The ground-state spin of Fe₇ as a sulfide-bridged vertex-sharing double cubane

Sites 1, 2, 3, 5, 6, 7 are Fe³⁺ (s = 5/2); site 4 is Fe²⁺ (s = 2). H = Σ J Sᵢ·Sⱼ over 12 bonds (model values, cm⁻¹):
J = 300 on 1–2, 1–3, 2–3, 5–6, 5–7, 6–7
J = 250 on 1–4, 2–4, 3–4, 4–5, 4–6, 4–7
Without diagonalizing, which total spin from 0 to 17 has the least energy E(S)? M is the total Sᶻ.

Bounds are rounded outwards (lower ones down, upper ones up). Differences and the percentage come from the printed bounds.

Lieb–Mattis fails on the loop 1–2–3–1, with its 3 antiferromagnetic bonds. A best collinear state turns 2, 4, 5 down and frustrates 1–3, 2–4, 4–5, 6–7, for an energy −18750 + 2×6250 = −6250 and |M| = 3.

S(A) sums the spins on the sites A, and a ⊗ b → c gives the sizes of two spins and of their sum. In a coupled state Sᵢ acts as gᵢS(A) (projection theorem), with g = 1 at first. Joining A to B adds the energy K times the product S(A)·S(B), where K = Σ J gᵢgⱼ over the bonds between them:
  S₅ with S₇, 5/2 ⊗ 5/2 → 1: product (2 − 8.75 − 8.75)/2 = −7.75, K = 300, energy −2325; g scales by 1/2 and 1/2.
  S(5,7) with S₆, 1 ⊗ 5/2 → 3/2: product (3.75 − 2 − 8.75)/2 = −3.5, K = 2×300×(1/2) = 300, energy −1050; g scales by (2 − 3.5)/3.75 = −2/5 and 7/5.
  S₂ with S₃, 5/2 ⊗ 5/2 → 1: product (2 − 8.75 − 8.75)/2 = −7.75, K = 300, energy −2325; g scales by 1/2 and 1/2.
  S₁ with S(2,3), 5/2 ⊗ 1 → 3/2: product (3.75 − 8.75 − 2)/2 = −3.5, K = 2×300×(1/2) = 300, energy −1050; g scales by (8.75 − 3.5)/3.75 = 7/5 and −2/5.
  S(1,2,3) with S(5,6,7), 3/2 ⊗ 3/2 → 3: product (12 − 3.75 − 3.75)/2 = 2.25, K = 0, energy 0; g scales by 1/2 and 1/2.
  S(1,2,3,5,6,7) with S₄, 3 ⊗ 2 → 1: product (2 − 12 − 6)/2 = −8, K = 2×250×(7/10) + 4×250×(−1/10) = 250, energy −2000.
So min E ≤ −2×2325 − 2×1050 − 2000 = −8750, with S = 1. DMRG finds nothing lower, which leaves E(1) ≤ −8750. Any sector with a lower bound above that is out.

Split H − 550M into solvable pieces, whose minima add up to a lower bound. M′ is a piece's own M:
  25 S(1,2,3)² − 175M′ is least at spin 5/2: 25×8.75 − 175×(5/2) = −218.75; likewise S(5,6,7)²
  125 S(1,2,3,4)² − 375M′ is least at spin 1/2: 125×0.75 − 375×(1/2) = −93.75; likewise S(4,5,6,7)²
Bonds in several pieces get their full J: 250 + 50 = 300 on 1–2 (and bonds equivalent by symmetry). The pieces' fields total 375 + 175 = 550 on 1, 2, 3, 5, 6, 7; 2×375 = 750 on 4. The field in excess on single spins costs at most 200×2 = 400. Subtract the squares' s(s+1) terms, 9375. The sum is −2×218.75 − 2×93.75 − 400 − 9375 = −10400, so at M = S, E(S) ≥ −10400 + 550S. That reaches −8750 at S = 3, and excludes S ≥ 4.

A moment bound minimizes ⟨H⟩ requiring only ⟨O†O⟩ ≥ 0 for spin polynomials O of a given degree (at degree 3, scalars and vectors on connected sites), and that S² acts as S(S+1) in the moments used. Optimality adds two facts about a sector's lowest state: ⟨[H, Sᵢ·Sⱼ×Sₖ]⟩ = 0, and ⟨[O, [H, O]]⟩ ≥ 0 for O = Σ c Sᵢ·Sⱼ. Certified bounds on E(S) (costs are for S = 1), with a dash where one wasn't run:
S | multiplets | degree 1 (3 moments, <0.1 s) ≥ | degree 2 (19, <0.1 s) ≥ | + optimality (19, <0.1 s) ≥ | + degree 3 (62, 0.1 s) ≥ | trial ≤
0 | 475 | −8925.1 | −8775.1 | −8775.1 | −8775.1 | −8699.9
1 | 1365 | −9121.5 | −8757.0 | −8757.0 | −8750.1 | −8750.0
2 | 2085 | −9075.1 | −8584.1 | −8584.1 | −8575.1 | −8499.9
3 | 2555 | −8873.6 | −8260.3 | – | – | –
The spins not listed are already excluded.

Degree 1 removes none; degree 2 removes S = 2 and 3; optimality removes none; degree 3 removes none. E(1) is enclosed to 0.1 cm⁻¹ (0.0011% of 8750). The bounds don't decide between S = 0 and 1. The trial energy for S = 0 is 50.1 cm⁻¹ above that for 1, and E(0) is enclosed to 75.2. The collinear 3 is ruled out.

Uncertified mean ⟨Sᶻᵢ⟩ at M = S = 1 in the last relaxation (trial state in brackets): 0.33 (0.33) on {1,2,3,5,6,7}, −1.00 (−1.00) on {4}. Over all sites they add up to M, apart from rounding.